Ground-state energy of a 5:1 mixture of point ions with Z = 1 and 26 in 3 dimensions

Classical point ions of the species P and Q, with charges Z = 1 and 26, fill space in the proportions 5:1. The pair energy is Z_i Z_j/r. A rigid background of charge density −1 neutralizes them, so a formula unit takes the volume 31. Bound E₀, the infimum of the energy per formula unit P₅Q over all periodic arrangements, with any cell.

Bounds are rounded outwards (lower ones down, upper ones up). Gaps and other differences come from the printed bounds.

Spread each charge over a ball of radius a. That can only lower the repulsions, and the smeared system's field energy is nonnegative. Undoing the self-energy and the change in the background's attraction leaves −3Z²/(5a) − 2πZa²/5 per particle (Onsager, Lieb and Narnhofer). With one radius for all, the best volume is ΣZ²/ΣZ = 681/31, so a = 1.737 and E₀ ≥ −352.8 (bounds use the unrounded a). It's better to let each cover just the background that it neutralizes, which gives −0.9Z²/a:
species | a | bound per particle | number
P | 0.62035 | −1.4508 | 5
Q | 1.8378 | −331.0506 | 1
The sum is E₀ ≥ −338.305.

Neutral crystals can coexist as thick slabs, and their energies add. The table gives Ewald energies per particle. It has the pure crystals and the best compounds tried (overall or for this composition), whose free parameters are tuned within a range.
formula | structure type | if unmixed | change | value, at most
P | bcc | – | – | −1.44423
Q | bcc | – | – | −329.55317
PQ | rock salt | −165.49870 | −0.42 | −165.92203
PQ | NiAs (c/a = 1.63) | −165.49870 | −0.42 | −165.92161
P₃Q | BiF₃ | −83.47147 | −0.048 | −83.51898
P₃Q | Cr₃Si | −83.47147 | −0.027 | −83.49874
P₅Q | CaCu₅ (c/a = 0.89) | −56.12905 | 0.42 | −55.70469
The lowest combination with the right composition is 4 P + PQ, with E ≤ −337.620. Here PQ is Fm-3m with a = 4.762, P at (0, 0, 0), Q at (1/2, 1/2, 1/2). This state is 0.685 above the better smearing bound. Overlaps account (from unrounded values) for 1.2% (P–P), under 0.1% (P–Q) and 24.4% (Q–Q), and field energy for the rest.

More generally, replace each pair energy by a smooth h_ij(r) that is no larger. If the matrix of Fourier transforms ĥ_ij(k) is positive semidefinite, the sum of h over all pairs and self-pairs is a sum of squares over k, so keeping k = 0 alone gives E₀ ≥ [Σ n_i n_j ∫(h_ij − v_ij)/31 − Σ n_i h_ii(0)]/2, where n = 5, 1 and v_ij is the true pair energy. A semidefinite program takes h_ij as a Gaussian-smoothed pair energy plus a polynomial in r² times a Gaussian, and interval arithmetic verifies it. Its dual is the relaxed optimum, a set of neighbour shells (uncertified, and counted only above 0.02 neighbours) that no crystal need have. The uniform balls aren't among these functions, which is why a low degree can do worse. The table has the nearest shell of each kind of pair. Gaps are relative to the size of the upper bound.
method | P around P | Q around P | Q around Q | lower bound | gap | seconds (per Gaussian width)
one radius | – | – | – | −352.8 | 4.5% | –
own radii | – | – | – | −338.305 | 0.20% | –
degree 3 | 17.2 at 1.20 | – | – | −340.04 | 0.72% | 0.2
degree 7 | 2.99 at 1.09 | 4.89 at 2.36 | 11.3 at 3.49 | −338.373 | 0.22% | 0.3
degree 15 | 2.61 at 1.12 | 4.44 at 2.30 | 10.9 at 3.48 | −338.128 | 0.15% | 0.6
degree 25 | 2.78 at 1.12 | 4.37 at 2.30 | 10.9 at 3.48 | −338.119 | 0.15% | 1.1
So −338.119 ≤ E₀ ≤ −337.620. For comparison, P has 8 P around P at 1.09; PQ has 12 P around P at 3.37, 6 Q around P at 2.38 and 12 Q around Q at 3.37.

Do the species mix? For one species with Z = 1 at density 1, the same method proves an energy ε of at least −1.44811 per particle. By scaling, a fully separated state, whatever its crystals, has E ≥ Σ n Z^(5/3) ε ≥ −337.679, and the pure crystals above give E ≤ −336.774. No trial state here is below −337.679, so the bounds only show that mixing saves at most 1.345 per formula unit.